Is there a gap in a chain of 4 species with biased exchange?

Each site of an infinite chain has the states |0⟩, |1⟩, |2⟩, |3⟩, and H = Σhᵢ, where hᵢ acts on 2 consecutive sites as P₁ + P₂ + P₃ + P₄ + P₅ + P₆ + P₇, with orthogonal projectors on
P₁: |01⟩ − 2|10⟩
P₂: |02⟩ − 2|20⟩
P₃: |03⟩ − 2|30⟩
P₄: |12⟩ − 4|21⟩
P₅: |13⟩ − 3|31⟩
P₆: 2|23⟩ − 3|32⟩
P₇: the span of |11⟩, |22⟩, |33⟩
Bound Δ, the infimum of the positive spectrum over all finite defects and domain walls between zero-energy states.

All bounds are rounded outwards (lower ones down, upper ones up). The percentage width comes from the printed bounds, as does the percentage after “at least”, which is rounded down.

The moves conserve the counts N(1), N(2) and N(3). Up to period 3, the repeating pattern on which no term acts is 0.

Upper bounds. H maps a finite defect in such patterns only to other shapes and positions of it, and any positive level among these is at least Δ (z is the Bloch phase per step, tried at ±1). A search of hundreds of defects for low levels gave this example:
- …000 1 000… only hops, in steps of 1. On it 5H = 5 − 2z − 2z⁻¹. At z = 1 this is 1/5.

On 3 sites, h₁+h₂ splits the strings on which it acts into connected classes:
001 010 100 (and 2 more with this spectrum): [[1,−2,0], [−2,5,−2], [0,−2,4]]/5, eigenvalues 0, 3/5, 7/5
011 101 110 (and 2 more with this spectrum): [[6,−2,0], [−2,5,−2], [0,−2,9]]/5, eigenvalues 3/5, 7/5, 2
012 021 102 120 201 210 (and 2 more with this spectrum): [[22,−20,−34,0,0,0], [−20,97,0,0,−34,0], [−34,0,85,−34,0,0], [0,0,−34,73,0,−20], [0,−34,0,0,85,−34], [0,0,0,−20,−34,148]]/85, eigenvalues 0, 3/5 (×2), 7/5 (×2), 2
111 (and 2 more with this spectrum): 2
112 121 211 (and 1 more with this spectrum): [[18,−4,0], [−4,17,−4], [0,−4,33]]/17, eigenvalues 13/17, 21/17, 2
113 131 311 (and 1 more with this spectrum): [[11,−3,0], [−3,10,−3], [0,−3,19]]/10, eigenvalues 7/10, 13/10, 2
123 132 213 231 312 321: [[810,−1020,−520,0,0,0], [−1020,1751,0,0,−663,0], [−520,0,2301,−663,0,0], [0,0,−663,2669,0,−1020], [0,−663,0,0,2119,−520], [0,0,0,−1020,−520,3610]]/2210, characteristic polynomial x(x − 2)(221x² − 442x + 203)², eigenvalues 0, 0.715 (×2), 1.29 (×2), 2
223 232 322 (and 1 more with this spectrum): [[17,−6,0], [−6,13,−6], [0,−6,22]]/13, eigenvalues 7/13, 19/13, 2

A short certificate, checked exactly, is M = {h₁,h₂} + ΣᵢΣ_P aᵢ(P) Pᵢ ≥ 0, where h = ΣP:
projector | a₁, a₂ | 1 − Σa
P₁, P₂, P₃, P₄, P₅ | 1/2, 11/26 | 1/13
P₆, P₇ | 6/13, 6/13 | 1/13
The anticommutators have total weight 1 at distance 1, as in H², and farther terms commute and have products ≥ 0. So the translates of M add up to at most H² − (1/13)H, and Δ ≥ 1/13. On each class of connected states on which a term acts, M is
001 010 100 (and 2 more with this spectrum): [[55,−162,104], [−162,493,−338], [104,−338,260]]/650, characteristic polynomial x(32500x² − 40400x + 1407), eigenvalues 0, 0.0359, 1.21
011 101 110 (and 2 more with this spectrum): [[625,−442,104], [−442,523,−578], [104,−578,1560]]/650, eigenvalues 0.0450, 1.23, 2.90
012 021 102 120 201 210 (and 1 more with this spectrum): characteristic polynomial x(13x − 38)(32500x² − 40400x + 1407)², eigenvalues 0, 0.0359 (×2), 1.21 (×2), 38/13
023 032 203 230 302 320: eigenvalues 0, 0.0359, 0.0450, 1.21, 1.23, …
111 (and 2 more with this spectrum): 38/13
112 121 211: [[4539,−2620,416], [−2620,4045,−4316], [416,−4316,21148]]/7514, eigenvalues 0.159, 0.839, 2.96
113 131 311: [[915,−594,117], [−594,794,−936], [117,−936,3525]]/1300, eigenvalues 0.101, 0.968, 2.96
122 212 221: [[4573,−2756,416], [−2756,4555,−4180], [416,−4180,20604]]/7514, eigenvalues 0.186, 0.883, 2.89
123 132 213 231 312 321: eigenvalues 0, 0.124, 0.138, 0.962, 0.983, …
133 313 331: [[925,−624,117], [−624,874,−906], [117,−906,3435]]/1300, eigenvalues 0.125, 1.01, 2.89
223 232 322 (and 1 more with this spectrum): [[206,−138,36], [−138,150,−168], [36,−168,366]]/169, eigenvalues 0, 228/169, 38/13

Lower bounds. Let εₘ be the least nonzero level of m consecutive terms with open ends. Terms more than 1 apart commute, so their products are ≥ 0, and ‖h‖ ≤ 1. Squaring the block and adding its translates, as Knabe did, then gives Δ ≥ (mεₘ − 1)/(m − 1). Gosset and Mozgunov's weights j(m + 1 − j) on the terms give (35/32)(ε₅ − 1/7) at m = 5. More flexibly, a semidefinite program makes Σᵢⱼhᵢhⱼ/(m − |i − j|) − γΣhᵢ/m + Y⊗1 − 1⊗Y ≥ 0 on the block, where Y acts on the excited states of m − 1 terms, within each class of strings that they connect. Over all translates Y cancels and only distant products are missing, so H² ≥ γH and Δ ≥ γ.
m | largest matrix | εₘ ≥ | in the class of | Knabe | Gosset–Mozgunov | unknowns in Y | γ | seconds
2 | 6 | 7/13 | 223 | 1/13 | 1/13 | 9 | 0.138 | 0.09
3 | 24 | 0.3968 | 0223 | 0.0952 | 0.134 | 126 | 0.199999 | 0.2
4 | 60 | 0.3286 | 00223 | 0.1048 | 0.153 | – | not run | 0.06
5 | 180 | 0.2909 | 000223 | 0.113 | 0.161 | – | not run | 0.3

What mattered at m = 3. Each version of that inequality is limited by a worst block state (uncertified), whose products at distance 0, 1, … add up to about the best γ, in units of its energy. With Y = 0 it has 22, 50, 28% of its energy on successive terms (averaged over degenerate states), whereas Y forces equal shares.
version | % of its energy in the leading parts of h | products by distance | γ
Y = 0 | P₇: 48, P₆: 28, P₃: 13, P₂: 11 | 1.0000, −0.9048, 0.0005 | 0.0957
no products beyond distance 1 | P₇: 57, P₆: 43 | 1.000, −0.855 | 0.144
full | P₂: 37, P₃: 34, P₁: 29 | 1.000, −0.800, ≈0 | 0.199999

So 0.199999 ≤ Δ ≤ 1/5, a width of under 0.001% of the upper bound. The level ε₅ exceeds Δ by at least 45%.